Casimir inequalities for a spin-(½, 3/2, 1, 1, ½) Heisenberg branched chain with five sites and two pendant spins per cell

Each cell n ∈ ℤ has spins aₙ, bₙ, cₙ, dₙ and fₙ of lengths ½, 3/2, 1, 1 and ½ (ħ = 1), and

H = Σₙ [aₙ·bₙ + bₙ·cₙ + bₙ·fₙ + fₙ·bₙ₊₁ + cₙ·dₙ].

Bound the ground-state energy per cell, e, in exact rationals by adding angular momenta.

Bounds and percentage ranges are rounded outwards (lower ends down, upper ends up), but a fraction's decimal after ≈ is rounded to the nearest. The gap and percentages come from the printed bounds.

Averaged over n, let x = ⟨aₙ·bₙ⟩, y = ⟨bₙ·cₙ⟩, z = ⟨bₙ·fₙ + fₙ·bₙ₊₁⟩/2 and u = ⟨cₙ·dₙ⟩, so that e = x + y + 2z + u. A block here is two groups of spins, with one coupling inside each and one between them. The pairs in a group of total length A add up to [A(A + 1) − Σs(s + 1)]/2, and groups of lengths A ≥ B have a scalar product in [−B(A + 1), AB]. A block's lowest level, averaged over its images under the lattice's symmetries, is a linear inequality on the means, and a linear program combines these.

Single bonds give x ≥ −5/4, y ≥ −5/2, z ≥ −5/4 and u ≥ −2, so e ≥ −5/4 − 5/2 − 5/2 − 2 = −33/4 = −8.25.

Blocks of three spins:
- c₁·(b₁ + d₁) ≥ −1×(5/2 + 1), so y + u ≥ −7/2 (the last optimum had −9/2).
- f₁·(b₁ + b₂) ≥ −½×(3 + 1), so z ≥ −1 (was −5/4).
Then e = x + (y + u) + 2z ≥ −5/4 − 7/2 − 2 = −27/4 = −6.75. An optimal point is x = −5/4, y = −5/2, z = −1, u = −1. Such blocks of four, five or six gain nothing in x, y, z and u alone.

All two-group blocks of up to six among seven consecutive spins (ordered a₁, b₁, c₁, d₁, f₁, a₂, …), with 23 unknowns, stay at −27/4.

From above, take products of blocks in which two groups at full length are coupled to their least total spin. The projection theorem gives the moments, and a bond between blocks has their product. Periods of 1 and 2 cells were searched.
- Single spins, repeated every cell: point a₁, c₁, f₁ up and b₁, d₁ down. Then x = −3/4, y = −3/2, z = −3/4 and u = −1, so e ≤ −19/4 = −4.75.
- Pairs: nothing lower was found.
- Up to five spins, repeated every cell: couple b₁ + d₁ (spin 5/2) with a₁ + c₁ + f₁ (spin 2) to total spin ½, pointing up, so that, for example, ⟨b₁·c₁⟩ = −21/10, ⟨a₁·b₁⟩ = −21/20, ⟨c₁·d₁⟩ = −7/5, ⟨a₁·d₁⟩ = −7/10, ⟨bᶻ₁⟩ = 7/10, ⟨dᶻ₁⟩ = 7/15, ⟨cᶻ₁⟩ = −1/3 and ⟨aᶻ₁⟩ = −1/6. Then x = −21/20, y = −21/10, z = (−7/60 − 21/20)/2 = −7/12 and u = −7/5, so e ≤ −343/60 ≈ −5.7167.

Numerically, weighted clusters of 9 spins certify e ≥ −6.460 (0.1 s for the best cluster tried), and a matrix-product state of bond dimension 32 certifies e ≤ −6.330 (0.7 s). The gap between the rational bounds −27/4 and −343/60 is 1.03, about 16% of |e| ≈ 6.330. By the numerical bounds, the rational lower bound's own error is 28 to 41% of that gap.

The matrix-product state has x = −1.155, y = −1.845, z = −0.892 and u = −1.547 (uncertified). Its excess over −27/4, which includes its own error, is the sum of each inequality's slack times its multiplier:

inequality | slack | multiplier | product
x ≥ −5/4 | 0.095 | 1 | 0.095
y + u ≥ −7/2 | 0.108 | 1 | 0.108
z ≥ −1 | 0.108 | 2 | 0.216

These products, from the rounded means, add up to 0.419.

With coupling J on the u bonds, e = x + y + 2z + Ju. Other blocks then matter too:
- b₂·(f₁ + a₂ + c₂ + f₂) ≥ −3/2×(5/2 + 1), so x + y + 2z ≥ −21/4.

J | optimal x, y, z, u | e ≥
0 to 1 | −5/4, −2, −1, −3/2 | −21/4 − (3/2)J
1 to 4 | −5/4, −3/2, −1, −2 | −19/4 − 2J